Exactly solvable pieces for the spin-3/2 Heisenberg model on the dice lattice with the diagonals of its squares, J = (1, 1, 1)

Spins 3/2 sit on the infinite dice lattice with the diagonals of its squares. Its 2D cell has three sites (A, B1, B2), and B1(1,0) is B1 shifted by (1,0) cells. Each cell's twelve bonds form three symmetry classes:
class 1, J₁ = 1: A–B1, A–B1(1,0), A–B1(0,1), A–B2, A–B2(0,1), A–B2(−1,1) (making a connected net)
class 2, J₂ = 1: B1–B2, B1–B2(−1,0), B1–B2(−1,1) (diagonals, making a connected net)
class 3, J₃ = 1: A–A(1,0), A–A(0,1), A–A(1,−1) (diagonals, making a connected net)
H = Σ J Sᵢ·Sⱼ counts each bond once, with ħ = 1. Bound the ground-state energy per site, e.

Decimal bounds are rounded outwards (lower ones down, upper ones up). Gaps and percentages come from the printed numbers.

Let cₖ be the mean of ⟨S·S⟩ over class k. The classes have 2, 1 and 1 bonds per site, so e = 2c₁ + c₂ + c₃. An operator inequality on a small piece, averaged over its symmetry copies, constrains c₁, c₂ and c₃ in any state. Minimizing e under such constraints gives a lower bound. A piece's sites are numbered as listed, and a sum of spins shares its letter with its quantum number.

Single bonds allow −15/4 ≤ c₁, c₂, c₃ ≤ 9/4, so e ≥ −15, with the optimum c = (−15/4, −15/4, −15/4).

Stars.
(a) On the six-arm star {B1, A, B2, A(−1,0), A(0,−1), B2(−1,0), B2(−1,1)}, K = S₂+…+S₇ and T = S₁+K give S₁·K = (1/2)T(T+1) − (1/2)K(K+1) − 15/8, with minimum −15 at (K, T) = (9, 15/2) (next −27/2 at (8, 13/2), then −12 at (7, 11/2)). Its bonds 1–2, 1–4, 1–5 (class 1) and 1–3, 1–6, 1–7 (class 2) give 3c₁ + 3c₂ ≥ −15, which the last optimum's −45/2 violates.
(b) On the twelve-arm star {A, B1, B2, A(1,0), A(−1,0), A(0,1), A(0,−1), B1(1,0), B1(0,1), B2(0,1), A(1,−1), A(−1,1), B2(−1,1)}, K = S₂+…+S₁₃ and T = S₁+K give S₁·K = (1/2)T(T+1) − (1/2)K(K+1) − 15/8, with minimum −57/2 at (K, T) = (18, 33/2) (next −27 at (17, 31/2), then −51/2 at (16, 29/2)). Its six class-1 and six class-3 bonds give 6c₁ + 6c₃ ≥ −57/2, which the last optimum's −45 violates.
By (a) and (b), e = (1/3)(3c₁ + 3c₂) + (1/6)(6c₁ + 6c₃) ≥ −5 − 19/4 = −39/4, now at c = (−9/4, −11/4, −5/2).

Simplices.
(c) On the tetrahedron {A, B1, A(−1,0), A(0,−1)}, T = S₁+S₂+S₃+S₄ gives S₁·S₂ + S₁·S₃ + S₁·S₄ + S₂·S₃ + S₂·S₄ + S₃·S₄ = (1/2)T(T+1) − 15/2, with minimum −15/2 at T = 0 (next −13/2 at 1, then −9/2 at 2). Its bonds 1–2, 2–3, 2–4 (class 1) and 1–3, 1–4, 3–4 (class 3) give 3c₁ + 3c₃ ≥ −15/2, which the last optimum's −57/4 violates.
(d) The tetrahedron {A, B1, B2, A(0,−1)} has the levels of (c). Its bonds 1–2, 1–3, 2–4, 3–4 (class 1), 2–3 (class 2) and 1–4 (class 3) give 4c₁ + c₂ + c₃ ≥ −15/2, which the last optimum's −57/4 violates.
The new optimum also rests on a piece of an earlier kind.
(e) On the three-arm star {B1, B2, B2(−1,0), B2(−1,1)}, K = S₂+S₃+S₄ and T = S₁+K give S₁·K = (1/2)T(T+1) − (1/2)K(K+1) − 15/8, with minimum −33/4 at (K, T) = (9/2, 3) (next −27/4 at (7/2, 2), then −21/4 at (5/2, 1)). Its three bonds of class 2 give 3c₂ ≥ −33/4, which the last optimum's −33/4 just meets.
By (e), (c) and (d), e = (2/9)(3c₂) + (2/9)(3c₁ + 3c₃) + (1/3)(4c₁ + c₂ + c₃) ≥ −11/6 − 5/3 − 5/2 = −6, now at c = (−3/4, −11/4, −7/4).

Complete multipartite pieces.
(f) On the triangular bipyramid {A, B1, A(0,−1), B2, A(−1,0)}, K = S₄+S₅ and T = S₁+S₂+S₃+K give S₁·S₂ + S₁·S₃ + S₁·K + S₂·S₃ + S₂·K + S₃·K = (1/2)T(T+1) − (1/2)K(K+1) − 45/8, with minimum −45/4 at (K, T) = (3, 1/2) (next −39/4 at (3, 3/2), then −33/4 at (2, 1/2)). Its bonds 1–2, 1–4, 2–3, 2–5, 3–4 (class 1), 2–4 (class 2) and 1–3, 1–5, 3–5 (class 3) give 5c₁ + c₂ + 3c₃ ≥ −45/4, which the last optimum's −47/4 violates.
By (e), (d) and (f), e = (4/21)(3c₂) + (1/7)(4c₁ + c₂ + c₃) + (2/7)(5c₁ + c₂ + 3c₃) ≥ −11/7 − 15/14 − 45/14 = −41/7, now at c = (−23/28, −11/4, −41/28).

Pieces with weighted inner bonds.
(g) On the 5-site piece {B1, B2(−1,0), A, B2, B2(−1,1)}, K = S₄+S₅, L = S₃+K, M = S₂+L and T = S₁+M give 7S₁·M + 3S₃·K = (7/2)T(T+1) − (7/2)M(M+1) + (3/2)L(L+1) − (3/2)K(K+1) − 75/4, with minimum −63 at (K, L, M, T) = (3, 5/2, 4, 5/2) and (3, 7/2, 5, 7/2) (next −60 at (3, 3/2, 3, 3/2) and (3, 9/2, 6, 9/2)). Its bonds 1–3, 3–4, 3–5 (class 1) and 1–2, 1–4, 1–5 (class 2), counted with their weights, give 13c₁ + 21c₂ ≥ −63, which the last optimum's −479/7 violates.
(h) On the triangular bipyramid {A, B2(1,0), A(1,0), B1(1,0), A(1,−1)}, K = S₁+S₂, L = S₃+S₄+S₅ and T = K+L give 5K·L + 8(S₃·S₄ + S₃·S₅ + S₄·S₅) = (5/2)T(T+1) + (3/2)L(L+1) − (5/2)K(K+1) − 45, with minimum −60 at (K, L, T) = (3, 3/2, 3/2) and (3, 5/2, 1/2) (next −105/2 at (2, 3/2, 1/2) and (3, 5/2, 3/2)). Its bonds 1–4, 2–3, 2–5, 3–4, 4–5 (class 1), 2–4 (class 2) and 1–3, 1–5, 3–5 (class 3), counted with their weights, give 31c₁ + 5c₂ + 18c₃ ≥ −60, which the last optimum's −459/7 violates.
(i) On the 6-site piece {A, A(1,0), A(0,1), A(1,−1), B1(1,0), B2(0,1)}, K = S₁+S₂, L = S₅+S₆, M = S₃+S₄+L and T = K+M give 2K·M + 2S₅·S₆ + 5S₁·S₂ = T(T+1) − M(M+1) + L(L+1) + (3/2)K(K+1) − 105/4, with minimum −117/4 at (K, L, M, T) = (1, 0, 3, 2), (1, 1, 4, 3), (2, 1, 4, 2) and (2, 2, 5, 3) (next −109/4). Its bonds 1–5, 1–6, 2–5, 2–6 (class 1), 5–6 (class 2) and 1–2, 1–3, 1–4, 2–3, 2–4 (class 3), counted with their weights, give 8c₁ + 2c₂ + 13c₃ ≥ −117/4, which the last optimum's −871/28 violates.
By (g), (h) and (i), e = (179/5062)(13c₁ + 21c₂) + (235/5062)(31c₁ + 5c₂ + 18c₃) + (32/2531)(8c₁ + 2c₂ + 13c₃) ≥ −11277/5062 − 7050/2531 − 936/2531 = −27249/5062, now at c = (−6993/10124, −26043/10124, −14469/10124).

Trial states give upper bounds.
Put B1 down and A and B2 up, reversing with each step along the second axis. Then 4 of 6, 2 of 3 and 2 of 3 bonds are antiparallel, so c = (−3/4, −3/4, −3/4) and e ≤ −3.
On each antiparallel bond, with i up and j down, now apply exp(−2iθ SˣᵢSʸⱼ), and write s = sin θ, u = cos θ. These gates commute, and a partner of spin S shortens a site's mean spin by u^(2S). Summing 2S over a site's partners gives m = 24 (A) and 12 (B1, B2). With g = uᵐ⁻¹, a gated bond's ⟨S·S⟩ is multiplied by gᵢgⱼ + s(gᵢ + gⱼ), and any other's by u^(2S) for each partner that its ends don't share:
  c₁ = (3/4)u¹² − (3/2)u³⁴ − (3/2)su¹¹ − (3/2)su²³
  c₂ = (3/4)u¹² − (3/2)u²² − 3su¹¹
  c₃ = (3/4)u²⁴ − (3/2)u⁴⁶ − 3su²³
At s = 0.07, c ≈ (−0.8530, −0.8973, −0.8312) and e ≤ −3.4345.

Each row keeps the pieces above it, except in the last column. Gaps run from the exact fractions above to the −3.4345 of the gated state, relative to its magnitude.
pieces added | inequalities kept for these pieces (the strongest for each left side) | e ≥ | gap | e ≥ from these and single bonds
single bonds | 6 | −15.0000 | 337% | −15.0000
stars | 13 | −9.7500 | 184% | −9.7500
simplices | 5 | −6.0000 | 75% | −6.5000
complete multipartite pieces | 12 | −5.8572 | 71% | −7.0000
pieces with weighted inner bonds | 589 | −5.3831 | 57% | −5.3831
The last column also rests on:
  3c₃ ≥ −21/4, from equal weights on the triangle {A, A(1,0), A(0,1)}
  2c₁ + 2c₂ ≥ −12, from equal weights on the square {A, B1, B2, B2(−1,1)} (opposite corners first)
  for simplices, e = (1/2)c₂ + (1/6)(3c₃) + (1/2)(4c₁ + c₂ + c₃) ≥ −15/8 − 7/8 − 15/4 = −13/2
  for complete multipartite pieces, e = (1/3)c₂ + (1/6)(2c₁ + 2c₂) + (1/3)(5c₁ + c₂ + 3c₃) ≥ −5/4 − 2 − 15/4 = −7
Of the inequalities kept in all rows together, 608 aren't printed above, as no bound in the table needs them.

So −5.3831 ≤ e ≤ −3.4345. The gated state leaves slack 33.0677 in (g), 14.1089 in (h) and 9.8258 in (i). Multiplied by 179/5062, 235/5062 and 32/2531, that is 60%, 34% and 6% of the gap of 1.9486. With e ≤ −3.4345, single bonds and the lettered inequalities force −2.033 ≤ c₁ ≤ 0.826; −2.750 ≤ c₂ ≤ 0.642; c₃ ≥ −2.335.

Varying J₃ alone also uses:
  12c₁ + 4c₂ + 2c₃ ≥ −45/2, from weights 4 (3–4), 3 (1–3, 1–4, 2–3, 2–4) and 2 (1–2) on the tetrahedron {A, A(1,0), B1(1,0), B2(0,1)}
  12c₁ + 6c₂ + c₃ ≥ −105/4, from weights 6 (3–4), 3 (1–3, 1–4, 2–3, 2–4) and 1 (1–2) on the tetrahedron {A, A(1,0), B1(1,0), B2(0,1)}
  24c₁ + 9c₂ ≥ −195/4, from weights 4 (1–2, 1–3, 1–4, 1–5, 1–6, 1–7) and 3 (2–3, 4–5, 6–7) on the three-triangle windmill {A, B1, B2(−1,1), B2, B1(1,0), B1(0,1), B2(0,1)}
  21c₁ + 12c₂ ≥ −195/4, from weights 4 (1–2, 1–3, 1–4, 1–5, 1–6, 1–7) and 3 (2–3, 4–5, 6–7) on the three-triangle windmill {B1, A, B2(−1,1), B2, A(0,−1), A(−1,0), B2(−1,0)}
The bound is then a broken line:
J₃ | optimal c | e ≥
0 to 1/10 | (−65/44, −65/44, 25/44) | −195/44 + (25/44)J₃
1/10 to 1/6 | (−5/4, −15/8, 0) | −35/8
1/6 to 261/293 | (−4347/5092, −12585/5092, −5991/5092) | −21279/5092 − (5991/5092)J₃
261/293 to 2 | (−6993/10124, −26043/10124, −14469/10124) | −40029/10124 − (14469/10124)J₃